A sum of squares for a Heisenberg magnet on a graph of nine sites and eleven bonds

Site i has spin sᵢ and spin vector Sᵢ (ħ = 1). Enclose the lowest eigenvalue E₀ of
  (a) H = 2S₁·S₂ + 2S₂·S₃ + 2S₂·S₄ + 2S₃·S₅ + S₃·S₆ + S₄·S₆ + 2S₄·S₇ + S₅·S₈ + 2S₆·S₈ + 2S₆·S₉ + S₇·S₉, with all spins 1/2
  (b) H = 5S₁·S₂ + S₂·S₃ + S₂·S₄ + 4S₃·S₅ + 5S₃·S₆ + 5S₄·S₆ + 4S₄·S₇ + S₅·S₈ + 4S₆·S₈ + 4S₆·S₉ + S₇·S₉, with all spins 1/2

Bounds are rounded outwards (lower ones down, upper ones up). Percentages come from the rounded numbers as printed.

(a) The aim is to write the energy as a constant plus squares A†A, whose means cannot be negative. Write [i j] for 4Sᵢ·Sⱼ. For spins ½, [i j]² = 3 − 2[i j] and [i j][j k] + [j k][i j] = 2[i k]. H is unchanged by the site permutation (3 4)(5 7)(8 9). Average the ground state over the group that this generates, and write ≃ between operators that then have equal means. Let K = 4H ≃ 2[1 2] + 4[2 3] + 4[3 5] + 2[3 6] + 2[5 8] + 4[6 8], and take
  A₁ = 4 + [3 5] + [5 8]
    A₁² = 22 + 6[3 5] + 6[5 8] + 2[3 8]
  A₂ = 8 + [3 6] + 2[6 8] + 2[6 9]
    A₂² = 91 + 14[3 6] + 24[6 8] + 24[6 9] + 4[3 8] + 4[3 9] + 8[8 9] ≃ 91 + 14[3 6] + 48[6 8] + 4[3 8] + 4[3 9] + 8[8 9]
  A₃ = 6 + 2[1 2] + [2 3] + [2 4]
    A₃² = 54 + 16[1 2] + 10[2 3] + 10[2 4] + 4[1 3] + 4[1 4] + 2[3 4] ≃ 54 + 16[1 2] + 20[2 3] + 8[1 3] + 2[3 4]
  A₄ = 11 + 2[2 4] + [4 6] + 3[4 7]
    A₄² = 163 + 36[2 4] + 20[4 6] + 48[4 7] + 4[2 6] + 12[2 7] + 6[6 7] ≃ 163 + 36[2 3] + 20[3 6] + 48[3 5] + 4[2 6] + 12[2 5] + 6[5 6]
Let W = 8A₁² + 2A₂² + 3A₃² + A₄², and compare it with the energy term by term:
operator | coefficient in W | in 24K
[1 2] | 3·16 = 48 | 48
[2 3] | 3·20 + 36 = 96 | 96
[3 5] | 8·6 + 48 = 96 | 96
[3 6] | 2·14 + 20 = 48 | 48
[5 8] | 8·6 = 48 | 48
[6 8] | 2·48 = 96 | 96
[3 8] | 8·2 + 2·4 = 24 | 0
[3 9] | 2·4 = 8 | 0
[8 9] | 2·8 = 16 | 0
[1 3] | 3·8 = 24 | 0
[3 4] | 3·2 = 6 | 0
[2 6] | 4 | 0
[2 5] | 12 | 0
[5 6] | 6 | 0
1 | 8·22 + 2·91 + 3·54 + 163 = 683 | 0
So 24K ≃ W − 683 − 24[3 8] − 8[3 9] − 16[8 9] − 24[1 3] − 6[3 4] − 4[2 6] − 12[2 5] − 6[5 6]. As ⟨W⟩ ≥ 0 and each bracket is −3 or 1, 4E₀ ≥ (−683 − 24 − 8 − 16 − 24 − 6 − 4 − 12 − 6)/24 = −261/8 = −32.625.

For an upper bound, take 4a + 4b + 3c + 3d, where a = (1,2)(3,5)(4,7)(6,8), b = (1,2)(3,5)(4,7)(6,9), c = (2,3)(4,7)(5,8)(6,9), d = (2,4)(3,5)(6,8)(7,9) are products of singlets (↑↓ − ↓↑)/√2, with the free spin up. Between two of them, Sᵢ·Sⱼ is −3/4 or 3/4 times the overlap if their bonds link i to j in an odd or even number of steps, and otherwise 0. So
  ⟨a|H|a⟩ = (3/4)(−2 − 2 − 2 − 2) = −6
  ⟨a|b⟩ = 1/2, ⟨a|H|b⟩ = (3/8)(−2 − 2 − 2 − 2 − 2) = −15/4
  ⟨a|c⟩ = 1/8, ⟨a|H|c⟩ = (3/32)(−2 − 2 − 2 − 1 − 2 − 1 − 2 − 2) = −21/16
  ⟨a|d⟩ = 1/4, ⟨a|H|d⟩ = (3/16)(−2 − 2 − 2 − 2 − 2 − 1) = −33/16
  ⟨b|H|b⟩ = (3/4)(−2 − 2 − 2 − 2) = −6
  ⟨b|c⟩ = 1/4, ⟨b|H|c⟩ = (3/16)(−2 − 2 − 2 − 2 − 1 − 2) = −33/16
  ⟨b|d⟩ = 1/8, ⟨b|H|d⟩ = (3/32)(−2 − 2 − 2 − 1 − 2 − 2 − 2 − 1) = −21/16
  ⟨c|H|c⟩ = (3/4)(−2 − 2 − 1 − 2) = −21/4
  ⟨c|d⟩ = 1/8, ⟨c|H|d⟩ = (3/32)(−2 − 2 − 2 − 1 − 1 − 2 − 1 − 2 − 2 − 1) = −3/2
  ⟨d|H|d⟩ = (3/4)(−2 − 2 − 2 − 1) = −21/4
and ⟨H⟩ = [16·(−6) + 32·(−15/4) + 24·(−21/16) + 24·(−33/16) + 16·(−6) + 24·(−33/16) + 24·(−21/16) + 9·(−21/4) + 18·(−3/2) + 9·(−21/4)]/[16 + 32·(1/2) + 24·(1/8) + 24·(1/4) + 16 + 24·(1/4) + 24·(1/8) + 9 + 18·(1/8) + 9] = −794/115 ≤ −6.9043.

Hence −8.1563 ≤ E₀ ≤ −6.9043, a gap of 18% of the trial energy's depth below the spectrum's mean (at 0). Numerically (uncertified) E₀ ≈ −7.4814, so the lower bound has 54% of the slack.

(b) Average as before. Let K = 4H ≃ 5[1 2] + 2[2 3] + 8[3 5] + 10[3 6] + 2[5 8] + 8[6 8], and take
  A₁ = 11 + 2[3 6] + [4 6] + 2[6 8] + 2[6 9]
    A₁² = 160 + 36[3 6] + 20[4 6] + 36[6 8] + 36[6 9] + 4[3 4] + 8[3 8] + 8[3 9] + 4[4 8] + 4[4 9] + 8[8 9] ≃ 160 + 56[3 6] + 72[6 8] + 4[3 4] + 12[3 8] + 12[3 9] + 8[8 9]
  A₂ = 14 + 2[4 6] + 4[4 7] + [7 9]
    A₂² = 259 + 48[4 6] + 80[4 7] + 26[7 9] + 16[6 7] + 4[4 6][7 9] + 8[4 9] ≃ 259 + 48[3 6] + 80[3 5] + 26[5 8] + 16[5 6] + 4[3 6][5 8] + 8[3 8]
  A₃ = 2[4 6] + 3[6 7] − [7 9]
    A₃² = 42 − 8[4 6] + 12[4 7] − 4[4 6][7 9] − 18[6 7] − 6[6 9] − 2[7 9] ≃ 42 − 8[3 6] + 12[3 5] − 4[3 6][5 8] − 18[5 6] − 6[6 8] − 2[5 8]
  A₄ = 4 + [1 2] − 2[1 4]
    A₄² = 31 + 6[1 2] − 24[1 4] − 4[2 4] ≃ 31 + 6[1 2] − 24[1 3] − 4[2 3]
  A₅ = 9 + 3[1 2] + [2 4]
    A₅² = 111 + 36[1 2] + 16[2 4] + 6[1 4] ≃ 111 + 36[1 2] + 16[2 3] + 6[1 3]
Let W = 7A₁² + 5A₂² + 4A₃² + 2A₄² + 8A₅²:
operator | in W | in 60K
[1 2] | 2·6 + 8·36 = 300 | 300
[2 3] | 2·(−4) + 8·16 = 120 | 120
[3 5] | 5·80 + 4·12 = 448 | 480
[3 6] | 7·56 + 5·48 + 4·(−8) = 600 | 600
[5 8] | 5·26 + 4·(−2) = 122 | 120
[6 8] | 7·72 + 4·(−6) = 480 | 480
[3 4] | 7·4 = 28 | 0
[3 8] | 7·12 + 5·8 = 124 | 0
[3 9] | 7·12 = 84 | 0
[8 9] | 7·8 = 56 | 0
[5 6] | 5·16 + 4·(−18) = 8 | 0
[3 6][5 8] | 5·4 + 4·(−4) = 4 | 0
[1 3] | 2·(−24) + 8·6 = 0 | 0
1 | 7·160 + 5·259 + 4·42 + 2·31 + 8·111 = 3533 | 0
So 60K ≃ W − 3533 + 32[3 5] − 2[5 8] − 28[3 4] − 124[3 8] − 84[3 9] − 56[8 9] − 8[5 6] − 4[3 6][5 8]. Thus 4E₀ ≥ (−3533 − 96 − 2 − 28 − 124 − 84 − 56 − 8 − 36)/60 = −3967/60 ≥ −66.1167.

For an upper bound, take a + b + c + d, where a = (1,2)(3,5)(4,6)(7,9), b = (1,2)(3,5)(4,7)(6,9), c = (1,2)(3,6)(4,7)(5,8), d = (1,2)(3,5)(4,7)(6,8). So
  ⟨a|H|a⟩ = (3/4)(−5 − 4 − 5 − 1) = −45/4
  ⟨a|b⟩ = 1/2, ⟨a|H|b⟩ = (3/8)(−5 − 4 − 5 − 4 − 4 − 1) = −69/8
  ⟨a|c⟩ = 1/8, ⟨a|H|c⟩ = (3/32)(−5 − 4 − 5 − 5 − 4 − 1 − 4 − 4 − 1) = −99/32
  ⟨a|d⟩ = 1/4, ⟨a|H|d⟩ = (3/16)(−5 − 4 − 5 − 4 − 4 − 4 − 1) = −81/16
  ⟨b|H|b⟩ = (3/4)(−5 − 4 − 4 − 4) = −51/4
  ⟨b|c⟩ = 1/4, ⟨b|H|c⟩ = (3/16)(−5 − 4 − 5 − 4 − 1 − 4 − 4) = −81/16
  ⟨b|d⟩ = 1/2, ⟨b|H|d⟩ = (3/8)(−5 − 4 − 4 − 4 − 4) = −63/8
  ⟨c|H|c⟩ = (3/4)(−5 − 5 − 4 − 1) = −45/4
  ⟨c|d⟩ = 1/2, ⟨c|H|d⟩ = (3/8)(−5 − 4 − 5 − 4 − 1 − 4) = −69/8
  ⟨d|H|d⟩ = (3/4)(−5 − 4 − 4 − 4) = −51/4
and ⟨H⟩ = [−45/4 + 2·(−69/8) + 2·(−99/32) + 2·(−81/16) − 51/4 + 2·(−81/16) + 2·(−63/8) − 45/4 + 2·(−69/8) − 51/4]/[1 + 2·(1/2) + 2·(1/8) + 2·(1/4) + 1 + 2·(1/4) + 2·(1/2) + 1 + 2·(1/2) + 1] = −665/44 ≤ −15.1136.

Hence −16.5292 ≤ E₀ ≤ −15.1136, a gap of 9.4% of the trial energy's depth below the spectrum's mean (at 0). Numerically E₀ ≈ −15.5948, so the lower bound has 66% of the slack.